Density-matrix bounds for the phosphonium ion (PH₄⁺) as its P–H bonds stretch, (8e, 8o)

The model geometry is Td, with these bond lengths in Å: each P–H 1.40. From there P–H1, P–H2, P–H3 and P–H4 are set to r = 1.2, 1.4, 1.7, 2, 2.4, 2.8 and 3.5 Å, the pieces moving rigidly. At each point H is the Coulomb Hamiltonian of 8 electrons in the 8 natural orbitals of a ¹A₁ CASSCF/cc-pVDZ solution, with 5 inner orbitals (3 a₁, 1 b₁, 1 b₂) kept full. This finite model is defined by its integrals in double precision, and its lower bounds say nothing about the continuum.

Orbitals at 1.4 Å (C2v labels; main atomic weights):
1 (a₁): σ(P–H); P 3s 61%, H 1s 33%
2 (a₁): σ(P–H); P 3p 49%, H 1s 48%
3 (b₁): σ(P–H1, P–H2); P 3p 49%, H1/H2 1s 48%
4 (b₂): σ(P–H3, P–H4); P 3p 49%, H3/H4 1s 48%
5 (a₁): σ*(P–H); H 1s 60%, P 3s 36%
6 (a₁): σ*(P–H); H 1s 50%, P 3p 47%
7 (b₁): σ*(P–H1, P–H2); H1/H2 1s 50%, P 3p 47%
8 (b₂): σ*(P–H3, P–H4); H3/H4 1s 50%, P 3p 47%

E(r) is H's lowest singlet eigenvalue, in millihartree (mEh) from −342.785 hartree. The correlation energy will mean its depth below the restricted Hartree–Fock solution of H that is reached from Φ, the closed-shell determinant of these orbitals with most weight in that state. How do the lower bounds hold up along this path, and do MP2 or coupled cluster fall below them?

Energy bounds are rounded outwards (lower ones down, upper ones up), and MP2, CCSD and CCSD(T) energies towards E. The bounds' gaps, and the percentages that follow, come from the printed numbers.

⟨H⟩ is linear in the one- and two-electron density matrices (the moments), so its minimum under conditions that every state obeys is a lower bound, here certified in interval arithmetic. The minimizing moments are called the optimum. With annihilators a, occupations n = a†a and their total N, ⟨B†B⟩ ≥ 0 for any linear combination B of monomials aa (D), a†a† (Q) or a†a (G). For aaa (T1) or a†aa (T2), the three-electron terms cancel in ⟨B†B + BB†⟩ ≥ 0. The moments are spin-invariant, and obey the sum rules ⟨X(N − 8)⟩ = ⟨XS_z⟩ = 0 for X = 1 or a†a.

Full CI gives the trial state Ψ (¹A₁), which is numerically exact, so the gaps below are the lower bounds' own slack.
r | natural occupations | weight of Φ | correlation energy | E ≤
1.2 Å | 1.99 1.98 1.98 1.98 0.01 0.01 0.01 0.01 | 0.97 | 49.8 | 51.692
1.4 Å | 1.99 1.98 1.98 1.98 0.03 0.02 0.02 0.02 | 0.96 | 63.4 | −62.970
1.7 Å | 1.97 1.95 1.95 1.95 0.07 0.04 0.04 0.04 | 0.91 | 95.8 | 18.528
2 Å | 1.96 1.88 1.88 1.88 0.15 0.08 0.08 0.08 | 0.81 | 140 | 167.205
2.4 Å | 1.96 1.68 1.68 1.68 0.42 0.19 0.19 0.19 | 0.58 | 226 | 322.27
2.8 Å | 1.97 1.39 1.39 1.39 0.75 0.37 0.37 0.37 | 0.31 | 342 | 396.81
3.5 Å | 1.97 1.08 1.08 1.08 0.97 0.61 0.61 0.61 | 0.06 | 533 | 430.097

Lower bounds, with each gap as a share of the correlation energy:
r | DQ | DQG | DQG+T1 | DQG+T1+T2
1.2 Å | −39.5 (183%) | 34.85 (34%) | 48.48 (6.4%) | 51.576 (0.23%)
1.4 Å | −152.3 (141%) | −78.57 (25%) | −65.59 (4.1%) | −63.074 (0.16%)
1.7 Å | −178.8 (206%) | −0.11 (19%) | 14.51 (4.2%) | 18.237 (0.30%)
2 Å | −299 (333%) | 141.7 (18%) | 159.74 (5.3%) | 166.223 (0.70%)
2.4 Å | −545 (384%) | 287.7 (15%) | 307.76 (6.4%) | 319.23 (1.3%)
2.8 Å | −687 (317%) | 364.9 (9.3%) | 381.10 (4.6%) | 392.41 (1.3%)
3.5 Å | −813 (233%) | 415.45 (2.7%) | 422.98 (1.3%) | 428.485 (0.30%)
mean seconds | 0.2 | 0.3 | 0.6 | 3.2

Next is the DQG optimum, uncertified. An eigenvalue is the least value of a condition's mean square over B with coefficients of norm 1 (– if above −10⁻⁵). At 2.8 Å and 3.5 Å another singlet is so close that the optimum may resemble a mixture of states.
r | DQG gap | largest difference from Ψ's occupations | T1 eigenvalue | T2 eigenvalue | gap closed by T1
1.2 Å | 16.842 | 0.011 | −0.0086 | −0.015 | 81%
1.4 Å | 15.60 | 0.011 | −0.0098 | −0.017 | 83%
1.7 Å | 18.638 | 0.020 | −0.016 | −0.027 | 78%
2 Å | 25.505 | 0.034 | −0.026 | −0.040 | 71%
2.4 Å | 34.57 | 0.055 | −0.058 | −0.081 | 58%
2.8 Å | 31.91 | 0.056 | −0.086 | −0.12 | 51%
3.5 Å | 14.647 | 0.064 | −0.10 | −0.17 | 51%

At 1.4 Å, Ψ has the leading weights |22220000⟩ 0.958, |22020020⟩ 0.0038, |22200002⟩ 0.0038 (digits are occupations of that point's natural orbitals, in order). The DQG optimum violates T2, for example on orbitals 1 [σ(P–H)], 3 [σ(P–H1, P–H2)] and 4 [σ(P–H3, P–H4)]. Take B₁ = a†₁↓a₄↑a₃↓ and B₂ = a†₁↓a₄↓a₃↑ (braces are anticommutators).
rounded mean of | Ψ | DQG
{B₁†, B₁} = (1−n₁↓)n₃↓n₄↑ + n₁↓(1−n₃↓)(1−n₄↑) = n₁↓ − n₁↓n₃↓ − n₁↓n₄↑ + n₃↓n₄↑ | 0.0051 | −0.0006
{B₂†, B₂} = (1−n₁↓)n₃↑n₄↓ + n₁↓(1−n₃↑)(1−n₄↓) | 0.0051 | −0.0006
{B₁†, B₂} = [(1−n₁↓) + n₁↓]a†₃↓a†₄↑a₄↓a₃↑ = a†₃↓a†₄↑a₄↓a₃↑ | −0.0001 | 0.0018
The last column's −0.0006 for B₁ is already impossible, and the cross term makes it worse. For B = B₁ − B₂, ⟨B†B + BB†⟩ = −0.0006 − 0.0006 − 2×0.0018 = −0.0048, against 0.0104 in Ψ. Alone, this 2×2 block gives E ≥ −78.47, closing 0.6% of the gap.

That optimum also violates T1, for example on orbitals 1 [σ(P–H)], 7 [σ*(P–H1, P–H2)] and 8 [σ*(P–H3, P–H4)]. For B = a₈↑a₇↓a₁↑, {B†, B} = n₁↑n₇↓n₈↑ + (1−n₁↑)(1−n₇↓)(1−n₈↑) = 1 − n₁↑ − n₇↓ − n₈↑ + n₁↑n₇↓ + n₁↑n₈↑ + n₇↓n₈↑ has the mean 0.004 in Ψ, but −0.002 in that optimum. Alone, this inequality gives E ≥ −78.52, closing 0.3% of the gap.

At 2.4 Å, where the DQG gap is largest in mEh, Ψ has the leading weights |22220000⟩ 0.575, |21121010⟩ 0.044, |21211001⟩ 0.044. The DQG optimum violates T1, for example on orbitals 2 [σ(P–H)] and 5, 6 [σ*(P–H)]. Take B₁ = a₆↑a₅↓a₅↑ and B₂ = a₆↑a₂↓a₂↑.
rounded mean of | Ψ | DQG
{B₁†, B₁} = n₅↑n₅↓n₆↑ + (1−n₅↑)(1−n₅↓)(1−n₆↑) = 1 − n₅↑ − n₅↓ − n₆↑ + n₅↑n₅↓ + n₅↑n₆↑ + n₅↓n₆↑ | 0.661 | 0.666
{B₂†, B₂} = n₂↑n₂↓n₆↑ + (1−n₂↑)(1−n₂↓)(1−n₆↑) | 0.083 | 0.009
{B₁†, B₂} = [n₆↑ + (1−n₆↑)]a†₅↑a†₅↓a₂↓a₂↑ = a†₅↑a†₅↓a₂↓a₂↑ | −0.146 | −0.189
In the last column the cross term's size exceeds the Cauchy–Schwarz limit √(0.666×0.009) = 0.077. For B = B₁ + 3B₂, ⟨B†B + BB†⟩ = 0.666 + 9×0.009 − 6×0.189 = −0.387, against 0.532 in Ψ. Alone, this 2×2 block gives E ≥ 287.9, closing 0.6% of the gap.

That optimum also violates T2, for example on orbitals 1 [P 3s] and 5 [σ*(P–H)]. For B = a†₁↓a₅↑a₁↑, {B†, B} = n₁↑(1−n₁↓)n₅↑ + (1−n₁↑)n₁↓(1−n₅↑) = n₁↓ − n₁↑n₁↓ + n₁↑n₅↑ − n₁↓n₅↑ has the mean 0.009 in Ψ, but −0.008 in that optimum. Alone, this inequality gains next to nothing.

At 3.5 Å, Ψ has the leading weights |21111101⟩ 0.087, |22220000⟩ 0.059, |20121110⟩ 0.042. The DQG optimum violates T2, for example on orbitals 4 [σ(P–H1, P–H2)], 5 [nonbonding] and 6, 8 [on P]. Take B₁ = a†₄↓a₅↑a₄↑, B₂ = a†₈↓a₈↑a₅↑ and B₃ = a†₆↓a₆↑a₅↑.
rounded mean of | Ψ | DQG
{B₁†, B₁} = n₄↑(1−n₄↓)n₅↑ + (1−n₄↑)n₄↓(1−n₅↑) = n₄↓ − n₄↑n₄↓ + n₄↑n₅↑ − n₄↓n₅↑ | 0.237 | 0.200
{B₂†, B₂} = n₅↑n₈↑(1−n₈↓) + (1−n₅↑)(1−n₈↑)n₈↓ | 0.139 | 0.041
{B₃†, B₃} = n₅↑n₆↑(1−n₆↓) + (1−n₅↑)(1−n₆↑)n₆↓ | 0.139 | 0.041
{B₁†, B₂} = −[n₅↑ + (1−n₅↑)]a†₄↑a†₈↓a₈↑a₄↓ = −a†₄↑a†₈↓a₈↑a₄↓ | 0.079 | 0.104
{B₁†, B₃} = −[n₅↑ + (1−n₅↑)]a†₄↑a†₆↓a₆↑a₄↓ = −a†₄↑a†₆↓a₆↑a₄↓ | 0.030 | −0.059
{B₂†, B₃} = [n₅↑ + (1−n₅↑)]a†₆↓a†₈↑a₈↓a₆↑ = a†₆↓a†₈↑a₈↓a₆↑ | 0.022 | 0.040
For B = B₁ − B₂ + B₃, the last column gives ⟨B†B + BB†⟩ = 0.200 + 0.041 + 0.041 − 2×0.104 − 2×0.059 − 2×0.040 = −0.124, against 0.373 in Ψ. Alone, this 3×3 block gains next to nothing.

MP2, CCSD (iterated from the CISD amplitudes) and CCSD(T) are floating-point values for the same H, on the restricted Hartree–Fock solution that Φ relaxes to. A – means that the method was not run, the reference being too poor, or did not converge.
r | HOMO–LUMO gap (hartree) | MP2 | CCSD | CCSD(T)
1.2 Å | 1.17 | 66.6 | 51.98 | 51.779
1.4 Å | 1.03 | −41.7 | −62.66 | −62.859
1.7 Å | 0.69 | 53.9 | 19.60 | 18.99
2 Å | 0.47 | 223.4 | 171.4 | 169.16
2.4 Å | 0.31 | 420.1 | 342.0 | 331.4
2.8 Å | 0.22 | 543.8 | 450.2 | 418.0
3.5 Å | 0.13 | 599.0 | – | –
All the values shown lie above the upper bounds, and so above E.

One point's lower bound and another's upper bound enclose E(3.5 Å) − E(1.4 Å), which the trial energies put at 493.067.
conditions | at least | at most | width over that
DQG | 415.45 − (−62.970) = 478.42 | 430.097 − (−78.57) = 508.667 | 6.1%
DQG+T1 | 422.98 − (−62.970) = 485.95 | 430.097 − (−65.59) = 495.687 | 2.0%
DQG+T1+T2 | 428.485 − (−62.970) = 491.455 | 430.097 − (−63.074) = 493.171 | 0.35%
DQG proves that 1.4 Å is the lowest of these points in this orbital space, whereas DQ cannot rule out 1.7 Å, 2 Å, 2.4 Å, 2.8 Å or 3.5 Å.